A lower bound on the ⁵S° energy of K¹⁵⁺, starting from three moments of the distance between electrons

In K¹⁵⁺, N = 4 electrons move around a fixed nucleus of charge Z = 19. In atomic units their nonrelativistic Hamiltonian is H = Σ h_i + Σ 1/r_ij, with h = −½∇² − Z/r and the second sum over the 6 pairs. We bound E, the lowest energy with total spin S = 2, orbital angular momentum L = 0 and odd parity, in the continuum and not just in a basis set. H conserves those and the z components of S and L, so we fix them all. States and levels of H always mean those of this sector. Working is shown rounded, but the final bounds have been verified in interval arithmetic from the exact integrals. Bounds on E are rounded outwards, and the windows between them come from the printed numbers. Some other working uses unrounded values, so its last digits may not match, and a number printed as zero may only be small.

Shells and pairs
The levels of h are −Z²/2n², which is −180.5 for the K shell (1s) and −45.125 for the L shell (2s and 2p). Call everything orthogonal to them external, or X. There h ≥ −Z²/18 = −20.06. All the spins are parallel, so the K shell holds at most one electron. The lowest occupation of the shells is KL³, with a one-electron energy of −(7/8)Z² = −315.875. Its only ⁵S° term comes from the configuration 1s 2p³.

The mean of any function of r₁₂ in a pair state is a combination of the direct and exchange radial integrals F^k and G^k of its k-th Legendre component. For Z = 1 these are:
integral | r₁₂ | 1/r₁₂ | 1/r₁₂²
F⁰(1s,2s) | 1007/162 | 17/81 | 0.09007
G⁰(1s,2s) | −896/19683 | 16/729 | 512/10935
F⁰(1s,2p) | 2549/486 | 59/243 | 0.08833
G¹(1s,2p) | −896/2187 | 112/2187 | 256/3645
F⁰(2s,2p) | 2001/256 | 83/512 | 17/420
G¹(2s,2p) | −837/256 | 45/512 | 3/56
F⁰(2p,2p) | 1815/256 | 93/512 | 11/210
F²(2p,2p) | −165/256 | 45/512 | 2/21

They scale as 1/Z, Z and Z². Here are the pair states at Z = 19, with the mean number of pairs that the ⁵S° term has in each.
pair | number | integrals | ⟨r₁₂⟩ | ⟨1/r₁₂⟩ | ⟨1/r₁₂²⟩
1s2s ³S | 0 | F⁰ − G⁰ | 0.3296 | 3.571 | 15.61
1s2p ³P° | 3 | F⁰ − (1/3)G¹ | 0.2832 | 4.289 | 23.44
2s2p ³P° | 0 | F⁰ − (1/3)G¹ | 0.4688 | 2.523 | 8.165
2p² ³P | 3 | F⁰ − (1/5)F² | 0.3799 | 3.117 | 12.03

The upper bound
Summed over the pairs, the repulsion is 3·4.289 + 3·3.117 = 22.22, so the hydrogenic state has the energy −293.66. With Z − q in place of Z in its orbitals, it has −(7/8)(Z² − q²) + 1.169(Z − q). That is least at q = 0.668, and gives E ≤ −294.04. Hydrogenic orbitals with the separate charges 18.9 for 1s and 17.6 for 2p give E ≤ −294.38.

A first lower bound
Bazley's inequality says that 1/r₁₂ ≥ Π(Π r₁₂ Π)⁻¹Π for any projector Π on pair states. For each pair we may choose Π according to where the other electrons are, since that commutes with everything that acts on the pair. Take Π to project on the KL or LL pair states, whichever makes the number of K electrons 1, and Π = 0 if neither does. The resulting Hamiltonian conserves the occupation of the shells. With one K electron, each pair within the K and L shells keeps a repulsion of 1/⟨r₁₂⟩. All other pairs keep nothing.

In KL³ the repulsion kept is 3·3.531 + 3·2.632 = 18.49, which gives an energy of −297.39. In KL²X, the K and L electrons must have spin 3/2. Of such terms, 1s 2s 2p ⁴P° keeps the least repulsion, 3.034 + 3.531 + 2.133 = 8.70. In the same way, each other occupation that occurs in the sector has a floor under its energy.
occupation | one-electron energy ≥ | lowest term | repulsion kept | floor
KL²X | −290.81 | 1s 2s 2p ⁴P° | 8.70 | −282.11
KLX² | −265.74 | 1s 2s ³S | 3.03 | −262.70
L⁴ | −180.50 | – | 0 | −180.50
L³X | −155.43 | – | 0 | −155.43
L²X² | −130.36 | – | 0 | −130.36
Of the remaining occupations that symmetry doesn't rule out, KX³ has the lowest floor, −240.67.
Every floor is higher, so E ≥ −297.39.

Spending the spare energy
The other occupations have energy to spare, and we can trade it for more repulsion in the lowest one. Write V = 1/r₁₂, W = Π(Π r₁₂ Π)⁻¹Π and Q = 1 − Π. Bazley's inequality loses Δ = ΠVΠ − W. For any operator Y, expanding (1 − r₁₂Y)†V(1 − r₁₂Y) ≥ 0 gives V ≥ Y + Y† − Y†r₁₂Y. With Y = (1 − τ)W + τVΠ, that is V ≥ ΠVΠ − (1 − τ)²Δ + τ(QVΠ + ΠVQ). The last term takes the pair out of Π, and we remove it by completing a square with any κ > 0:
V ≥ ΠVΠ − (1 − τ)²Δ − τ²σ²/κ − κQ, where σ² = ΠV²Π − (ΠVΠ)².
The best τ is Δκ/(Δκ + σ²), which recovers τΔ. In return, a pair that is outside Π now attracts with strength κ. We use this only where the other electrons' shells are those of KL³ less a pair in Π, with its own κ and τ for KL and LL pairs, and keep Bazley's inequality elsewhere.

For example, 1s2p ³P° has Δ = 4.289 − 1/0.2832 = 0.758 and σ² = 23.44 − 4.289² = 5.04. For small κ a class of pairs recovers about κΔ²/σ². Q can be divided as well. Let a pair with both electrons external pay κ′ in place of κ. If σ′² is the share of σ² that comes from such states, then σ²/κ becomes (σ² − σ′²)/κ + σ′²/κ′. Finding σ′² takes further exact integrals, beyond the three moments. Summed over the pairs:
pairs | Δ | σ² | σ′² | Δ²/σ²
KL | 2.27 | 15.1 | 4.75 | 0.34
LL | 1.46 | 6.95 | 3.91 | 0.30

Each other occupation pays for every pair whose removal leaves the same shells as removing a pair from KL³. Its spare energy, the height of its floor above −297.39, has to cover both that payment and the gain in the bound.
occupation | spare energy | payment
KL²X | 15.28 | κ_KL + 2κ_LL
KLX² | 34.69 | κ′_LL
L⁴ | 116.9 | 6κ_KL
L³X | 142.0 | 3κ_KL
L²X² | 167.0 | κ′_KL

The occupation with the least to spare for each payment is KL²X. A unit of its spare energy buys at first 0.34 from KL pairs or 0.30/2 = 0.15 from LL pairs, if κ′ = κ. We optimize the prices in several forms, to two digits, and note which occupation has the least left over.
form | κ_KL | κ_LL | κ′_KL | κ′_LL | least left over | gain
all equal | 4.5 | 4.5 | 4.5 | 4.5 | KL²X | 1.62
only KL pairs | 13 | 0 | 13 | 0 | KL²X | 1.50
only LL pairs | 0 | 7.2 | 0 | 7.2 | KL²X | 0.88
κ′ = κ in each class | 8.5 | 2.5 | 8.5 | 2.5 | KL²X | 1.78
all free | 8 | 2.5 | 160 | 32 | KL²X | 2.19

The proof
KL pairs: σ²/κ is 10.4/8 + 4.75/160 = 1.33, so take τ = 0.63 ≈ 2.27/(2.27 + 1.33). The loss is 0.37²·2.27 + 0.63²·1.33 = 0.838.
LL pairs: σ²/κ is 3.04/2.5 + 3.91/32 = 1.34, so take τ = 0.52 ≈ 1.46/(1.46 + 1.34). The loss is 0.48²·1.46 + 0.52²·1.34 = 0.697.
So KL³ keeps a repulsion of 22.22 − 1.54 = 20.68, for an energy of −295.19. After paying, the lowest other floors are −282.11 − 8 − 2·2.5 = −295.11 for KL²X, −262.70 − 32 = −294.70 for KLX² and −130.36 − 160 = −290.36 for L²X².

Result
−295.20 ≤ E ≤ −294.38. The window of 0.82 is 3.7% of the hydrogenic state's repulsion, where Bazley's inequality alone left 3.01. For comparison, the hydrogenic 1s 2s 2p² ⁵P has a repulsion of 1.069Z, so with q = 0.611 its energy is at most −295.88. That proves that the lowest ⁵S° state lies at least 0.68 above the lowest ⁵P state.